Three proposed lower bounds for 8 electrons (6 up, 2 down) in a 3D trap

In the 3D continuum and in oscillator units, 8 electrons (6 up, 2 down) have H = Σ (pᵢ² + rᵢ²)/2 + Σ 3/(4rᵢⱼ), with 28 pairs. E is the lowest energy.
Test these claims.
(a) The oscillator shells give at least 20, and by convexity the classical potential energy is at least 31.5/6^(1/3), so E ≥ 20 + 31.5/6^(1/3).
(b) Use 1/r ≥ 3/(2·2.6) − r²/(2·2.6³) and Σ rᵢⱼ² ≤ 8Σ rᵢ², then fill the softened oscillator: E ≥ 20·√(1 − 6/2.6³) + 31.5/2.6.
(c) Add a neutralizing ball of radius 2.6. The field's energy is positive, so Σ 1/rᵢⱼ ≥ 0.9·8²/2.6 − Σ rᵢⱼ²/(2·2.6³), and E ≥ 3/2 + (37/2)·√(1 − 6/2.6³) + 43.2/2.6.

Final and intermediate bounds are rounded outwards (lower ones down, upper ones up), with their coefficients rounded in the safe direction. Gaps come from the printed bounds.

1. A determinant. Fill the unit oscillator's orbitals, labelled by Cartesian quanta: (0,0,0) (1,0,0) (0,1,0) (0,0,1) (1,1,0) (1,0,1) for spin up; (0,0,0) (0,1,0) for spin down. The pair distribution follows from the form factors ⟨a|e^(ik·r)|b⟩, quoted without e^(−x/2), where x = k²/2. Each mode contributes the Laguerre polynomial Lₙ(y) on the diagonal, and the squared modulus (m!/n!)y^(n−m)[Lₘ^(n−m)(y)]² between m < n quanta, with y half the square of that component of k.
Averaged over directions, the square of the diagonal form factors' sum is 64 − 128x/3 + 28x²/3 − 76x³/105 + 8x⁴/315.
Exchange removes the sum of all squared moduli, 6 + 5x²/3 + 8x⁴/315 (spin up) and 2 + x²/5 (spin down).
Halving the rest, Σ⟨e^(ik·rᵢⱼ)⟩ = (28 − 64x/3 + 56x²/15 − 38x³/105)e^(−x). By Fourier transformation, xʲe^(−x) adds to ⟨rˢ⟩ the Gaussian's value times (−s/2)(1 − s/2)…(j − 1 − s/2).
In Σ⟨1/rᵢⱼ⟩ the powers of x count as 1, 1/2, 3/4, 15/8 times √(2/π), which gives (28 − 32/3 + 2.8 − 19/28)·√(2/π) ≤ 15.523.
No particle can lose a quantum, so the centre of mass is in its ground state, and the relative motion has the oscillator energy 8 + 21/2 = 37/2, half of it kinetic.

2. The upper bound. Stretching only the relative coordinates by t gives ⟨H⟩ ≤ 3/2 + 37/(4t²) + 37t²/4 + 11.643/t. At t = 1.15, E ≤ 30.86.

3. A bound that holds. 1/r is convex in r², so 1/r ≥ 3/(2d) − r²/(2d³) for any d > 0, which leaves a solvable oscillator. The sum of rᵢⱼ² is the particle number times the sum of squared distances from the centre of mass, so only the relative modes soften, to a frequency Ω. Here Ω² = 1 − 6/d³ and the constant is 31.5/d. Filling shells, the relative modes give at least (37/2)Ω. At and near the optimized d:
d = 2.3: Ω = √(1 − 6/2.3³) ≥ 0.7119 and E ≥ 3/2 + (37/2)·0.7119 + 31.5/2.3 ≥ 28.36
d = 2.6: Ω = √(1 − 6/2.6³) ≥ 0.8115 and E ≥ 3/2 + (37/2)·0.8115 + 31.5/2.6 ≥ 28.62
d = 3.2: Ω = √(1 − 6/3.2³) ≥ 0.9038 and E ≥ 3/2 + (37/2)·0.9038 + 31.5/3.2 ≥ 28.06

4. The claims.
(a) comes to 37.33 (rounded down), and is false: the trial state lies at least 6.47 below it. Both numbers use the whole trap.
(b) comes to 28.34 (rounded down), and is sound. It softens the centre of mass too, which step 3 avoids.
(c) comes to 33.12 (rounded down), and is false: the trial state lies at least 2.26 below it. The field's energy includes each electron's own, which has to be made finite by smearing and then subtracted. With balls, that takes off at least 0.9·8^(4/3)/2.6.

Result: 28.62 ≤ E ≤ 30.86. Relative to the trial energy's rise above the free level, 30.86 − 20 = 10.86, the gaps are 20.6% (tangent) and 23.2% (claim (b)).